Grand potential of free fermions on the deltoidal trihexagonal lattice with two types of bond at T = 1/2

The infinite deltoidal trihexagonal lattice has sites A to F in each cell (r₁,r₂). With a bare letter meaning cell 0, the bonds of type 1 are the translates of A–B, A–C, A–F(0,−1), B–D(−1,0), C–D and D–F; those of type 2 are the translates of B–E, B–E(0,−1), C–E, C–E(1,−1), E–F and E–F(−1,0). Spinless fermions hop with the one-particle matrix h, whose elements are −2 on type 1 and −1 on type 2, with site energies −1 on A, D, E and 1 on B, C, F measured from the chemical potential. With Boltzmann's constant 1, bound W = −T ln 2 − Ω, where Ω is the grand potential per site.

Bounds are rounded outwards (lower ones down, upper ones up), and the gaps between them come from the printed numbers.

Over h's eigenvalues ε, Ω = ⟨ε⟩/2 − T⟨ln 2cosh(ε/2T)⟩. So W is the mean of g(x) = (1/2) ln cosh(√x) over the spectrum of x = h². As a sum of T ln(1 + x/ν²) over Matsubara frequencies ν, g has derivatives of alternating sign. The largest absolute row sum of h is 7, so x ≤ 49. The site energies anticommute with the hopping, so x ≥ 1.

Summing the squares in a row of hᵏ gives the diagonal of h²ᵏ.
At A and D, h²: 3×2² + 1² = 13; h⁴: 13² + 6×4² = 265; h⁶: 3×42² + 13² + 6×12² + 12×4² = 6517; h⁸: 265² + 3×136² + 3×120² + 6×32² + 3×24² + 3×16² + 6×4² = 177649.
At B, C and F, h²: 2×2² + 3×1² = 11; h⁴: 11² + 4×5² + 6×1² = 227; h⁶: 2×42² + 2×24² + 4×12² + 11² + 2×10² + 4×5² + 4×4² + 12×1² = 5753; h⁸: 227² + 4×147² + 4×58² + 2×42² + 4×35² + 8×10² + 18×1² = 160667.
At E, h²: 7×1² = 7; h⁴: 7² + 6×4² + 6×1² = 151; h⁶: 6×24² + 6×10² + 7² + 6×4² + 24×1² = 4225; h⁸: 151² + 6×120² + 6×48² + 6×24² + 12×4² + 6×2² + 6×1² = 126703.

For k = 0, 1, …, the moments mₖ = ⟨xᵏ⟩ begin 1, 11, 227, 5753, 160667, 4757841, 146535593, 4641083507. The means of (49 − x)xᵏ begin 38, 312, 5370, 121230, 3114842, 86598616. Those of (x − 1)xᵏ begin 10, 216, 5526, 154914, 4597174, 141777752, and with both factors 274, 5058, 115860, 2993612.

A Gauss, Radau or Lobatto rule replaces the spectrum by a few weighted nodes with the same moments up to order K, fixing none, one or both ends of x's range as nodes. The others are the roots of a polynomial that is orthogonal under the weight which vanishes at those ends. The rule integrates a Hermite interpolant of g, whose remainder has one sign, so rules with a node at 1 give lower bounds and the others upper bounds.
K = 1: Lobatto gives (19/24) g(1) + (5/24) g(49) ≈ 0.1717 + 0.6570, so W ≥ 0.828.
   Gauss gives g(11), so W ≤ 1.313.
K = 2: Radau gives (53/103) g(1) + (50/103) g(108/5) ≈ 0.1116 + 0.9598, so W ≥ 1.071.
   Radau gives (722/775) g(156/19) + (53/775) g(49) ≈ 1.0134 + 0.2157, so W ≤ 1.230.
K = 3: Lobatto gives 0.4647 g(1) + 0.51385 g(2529/137) + 0.02142 g(49) ≈ 0.1008 + 0.9258 + 0.0675, so W ≥ 1.094.
   Gauss, from the roots of 53x² − 1628x + 5877, gives 0.69492 g(4.1783) + 0.30508 g(26.539) ≈ 0.4752 + 0.6801, so W ≤ 1.156.
K = 4: Radau, from the roots of 717x² − 29627x + 243729, gives 0.3752 g(1) + 0.4349 g(11.34) + 0.1899 g(29.98) ≈ 0.081 + 0.582 + 0.454, so W ≥ 1.117.
   Radau, from the roots of 8893x² − 244275x + 748905, gives 0.6435 g(3.516) + 0.3485 g(23.95) + 0.007954 g(49) ≈ 0.388 + 0.732 + 0.025, so W ≤ 1.145.
K = 5: Lobatto, from the roots of x² − 38.010x + 278.82, gives 0.3537 g(1) + 0.4163 g(9.929) + 0.2273 g(28.08) + 0.002650 g(49) ≈ 0.077 + 0.512 + 0.523 + 0.008, so W ≥ 1.120.
   Gauss, from the roots of 34539x³ − 1743577x² + 21825856x − 42995304, gives 0.5278 g(2.413) + 0.3393 g(16.18) + 0.1329 g(31.89) ≈ 0.239 + 0.565 + 0.329, so W ≤ 1.133.

Gaps are relative to the last row's midpoint, W ≈ 1.13, and some odd K are skipped.
K | W ≥ | W ≤ | gap/W
6 | 1.1249 | 1.1308 | 0.52%
7 | 1.1256 | 1.1284 | 0.25%
8 | 1.1266 | 1.1280 | 0.12%
10 | 1.12708 | 1.12741 | 0.029%
12 | 1.127179 | 1.127261 | 0.0073%
14 | 1.127203 | 1.127224 | 0.0019%
16 | 1.1272095 | 1.1272150 | 0.00049%
18 | 1.1272111 | 1.1272126 | 0.00013%
19 | 1.12721133 | 1.12721207 | 6.5×10⁻⁵%
These rules and 20 exact moments took 0.4 s. The high-temperature series begins 11/4 − 227/24 + 5753/90 − 2731339/5040 ≈ −484.7, with growing terms. Over a range of T, K = 8 gives:
T | W ≥ | W ≤
2 | 0.581204 | 0.581205
1 | 0.881480 | 0.881526
1/2 | 1.1266 | 1.1280
1/4 | 1.2826 | 1.2867
1/8 | 1.3680 | 1.3728

Now reverse the hopping's sign on the B–E(0,−1) bonds.
At A and D, h²: 3×2² + 1² = 13; h⁴: 13² + 5×4² = 249; h⁶: 42² + 2×38² + 13² + 3×12² + 2×8² + 10×4² = 5541.
At B, h²: 2×2² + 3×1² = 11; h⁴: 11² + 2×5² + 2×3² + 6×1² = 195; h⁶: 2×38² + 24² + 2×12² + 11² + 3×8² + 2×5² + 4×4² + 2×3² + 12×1² = 4209.
At C and F, h²: 2×2² + 3×1² = 11; h⁴: 11² + 3×5² + 3² + 6×1² = 211.
At E, h²: 7×1² = 7; h⁴: 7² + 4×4² + 6×1² = 119; h⁶: 3×24² + 2×16² + 5×8² + 7² + 4×4² + 24×1² = 2697.
The moments become 1, 11, 617/3, 4593, 332465/3, 8385203/3, …, first differing at m₂. With the same K for both models, it takes K = 4 to prove that this lowers Ω, by W ≥ 1.149 against the old bound, W ≤ 1.145.